A wire network of eight cells at flux 3/10 per square

· · 1 2 ·
3 4 2 2 ·
5 5 5 6 7
5 5 8 8 ·

Equal digits mark the unit squares of one cell, and thin wires follow the cells' outlines. With f = 3/10 flux quanta per square, bound the lowest eigenvalue λ of (−i d/ds − a)², where a is the vector potential along a wire and junctions are Kirchhoff. In a superconductor, λ sets the Little–Parks shift of Tc.

Bounds are rounded outwards (lower ones down, upper ones up). Percentages come from the printed bounds.

From the picture's lower left corner, the junctions are at A(3, 4), B(1, 3), C(2, 3), D(0, 2), E(1, 2), F(2, 2), G(3, 2), H(4, 2), I(3, 1), J(4, 1), K(2, 0). A ring of length P whose flux is δ from an integer costs at least (2πδ/P)². Share out each wire's kinetic energy among rings:

cells enclosed | wires | P | flux | level | share | share×level ≥
1 | AC AC′ | 4 | 3/10 | 9π²/400 | 1/4 | 0.0555
3 | BD BE DE | 4 | 3/10 | 9π²/400 | 1/4 | 0.0555
4 | BC BE CF EF | 4 | 3/10 | 9π²/400 | 1/4 | 0.0555
5 | DE DK EF FG GI IK | 10 | 3/2 | π²/100 | 1/2 | 0.0493
6 | GH GI HJ IJ | 4 | 3/10 | 9π²/400 | 1/4 | 0.0555
7 | HJ HJ′ | 4 | 3/10 | 9π²/400 | 1/4 | 0.0555
8 | IJ IK JK | 6 | 3/5 | 4π²/225 | 1/2 | 0.0877
1, 2, 4 | AC′ AH BC BE EF FG GH | 10 | 3/2 | π²/100 | 1/4 | 0.0246
1, 2, 6 | AC′ AH CF FG GI HJ IJ | 10 | 3/2 | π²/100 | 1/4 | 0.0246
2, 4, 5, 6, 8 | AC AH BC BE DE DK HJ JK | 16 | 18/5 | π²/400 | 1/4 | 0.0061
1, 2, 3, 4, 5, 6, 7, 8 | AC′ AH BC BD DK HJ′ JK | 18 | 9/2 | π²/324 | 1/4 | 0.0076

No wire's shares may exceed 1 in all, and each wire collects share×level from every ring through it. The phase θ is for later.

wire | cells beside it | ℓ | θ = 2πf∫x dy | share used | cost per probability
AC | 1, 2 | 2 | −9π/5 | 1/2 | 0.0555 + 0.0061 = 0.0616
AC′ | 1 | 2 | −6π/5 | 1 | 0.0555 + 0.0246 + 0.0246 + 0.0076 = 0.1123
AH | 2 | 3 | −24π/5 | 1 | 0.0246 + 0.0246 + 0.0061 + 0.0076 = 0.0629
BC | 4 | 1 | 0 | 1 | 0.0555 + 0.0246 + 0.0061 + 0.0076 = 0.0938
BD | 3 | 2 | 0 | 1/2 | 0.0555 + 0.0076 = 0.0631
BE | 3, 4 | 1 | −3π/5 | 1 | 0.0555 + 0.0555 + 0.0246 + 0.0061 = 0.1417
CF | 2, 4 | 1 | −6π/5 | 1/2 | 0.0555 + 0.0246 = 0.0801
DE | 3, 5 | 1 | 0 | 1 | 0.0555 + 0.0493 + 0.0061 = 0.1109
DK | 5 | 4 | 0 | 1 | 0.0493 + 0.0061 + 0.0076 = 0.0630
EF | 4, 5 | 1 | 0 | 1 | 0.0555 + 0.0493 + 0.0246 = 0.1294
FG | 2, 5 | 1 | 0 | 1 | 0.0493 + 0.0246 + 0.0246 = 0.0985
GH | 2, 6 | 1 | 0 | 1/2 | 0.0555 + 0.0246 = 0.0801
GI | 5, 6 | 1 | −9π/5 | 1 | 0.0493 + 0.0555 + 0.0246 = 0.1294
HJ | 6, 7 | 1 | −12π/5 | 1 | 0.0555 + 0.0555 + 0.0246 + 0.0061 = 0.1417
HJ′ | 7 | 3 | −3π | 1/2 | 0.0555 + 0.0076 = 0.0631
IJ | 6, 8 | 1 | 0 | 1 | 0.0555 + 0.0877 + 0.0246 = 0.1678
IK | 5, 8 | 2 | −6π/5 | 1 | 0.0493 + 0.0877 = 0.1370
JK | 8 | 3 | −12π/5 | 1 | 0.0877 + 0.0061 + 0.0076 = 0.1014

The cheapest wire bounds the whole, so λ ≥ 0.0616, set by AC. From above, London's trial state has constant modulus. If its phase winds (0, 1, 0, 0, 2, 0, 0, 1) times around the cells, its loop currents 2πj obey Kirchhoff's equations, with lengths as resistances and winding − flux as the source:

4j₁ − 2j₂ = −3/10
−2j₁ + 8j₂ − j₄ − j₅ − j₆ = 1 − 9/10
4j₃ − j₄ − j₅ = −3/10
−j₂ − j₃ + 4j₄ − j₅ = −3/10
−j₂ − j₃ − j₄ + 10j₅ − j₆ − 2j₈ = 2 − 3/2
−j₂ − j₅ + 4j₆ − j₇ − j₈ = −3/10
−j₆ + 4j₇ = −3/10
−2j₅ − j₆ + 6j₈ = 1 − 3/5

Thus j ≈ (−0.08890, −0.02780, −0.09079, −0.09635, 0.03319, −0.08145, −0.09536, 0.06415), and Σj×(right side) ≈ 0.1753. Times 4π², over the total length 31, this gives λ ≤ 0.2233. The windings (0, 1, 0, 0, 1, 0, 0, 1) give the next-lowest value, 0.3038.

Solving on each wire gives an exact count. The levels below k² number Σ⌊kℓ/π⌋ plus the negative pivots of the Hermitian matrix with diagonal Σ cot kℓ and off-diagonals −Σexp(iθ)/sin kℓ.

Here every kℓ is below π, so only the pivots count.

k | pivots, A to K | count
0.4035 | 2.29, 5.64, 4.29, 2.83, 3.49, 4.20, 5.48, 3.36, 3.97, 2.67, 0.0012 | 0
0.4036 | 2.29, 5.64, 4.29, 2.82, 3.49, 4.20, 5.48, 3.35, 3.97, 2.67, −0.00060 | 1

The count gives 0.162812 ≤ λ ≤ 0.162893. The rings reach 38% of that upper bound, and London's exceeds it by 37%.

The three methods at this and other fields:

flux f | rings' bound, best shares | λ | London's bound | windings
1/20 | 0.0200 | 0.0402 to 0.0403 | 0.0439 | (0, 0, 0, 0, 0, 0, 0, 0)
1/10 | 0.0374 | 0.0697 to 0.0698 | 0.0746 | (0, 0, 0, 0, 1, 0, 0, 0)
1/5 | 0.0379 | 0.122 to 0.123 | 0.152 | (0, 1, 0, 0, 1, 0, 0, 1)
3/10 | 0.0630 | 0.162812 to 0.162893 | 0.224 | (0, 1, 0, 0, 2, 0, 0, 1)
2/5 | 0.0368 | 0.145 to 0.146 | 0.348 | (0, 1, 0, 1, 2, 0, 1, 1)
1/2 | 0.0719 | 0.143 to 0.144 | 0.360 | (0, 2, 1, 0, 3, 0, 1, 1)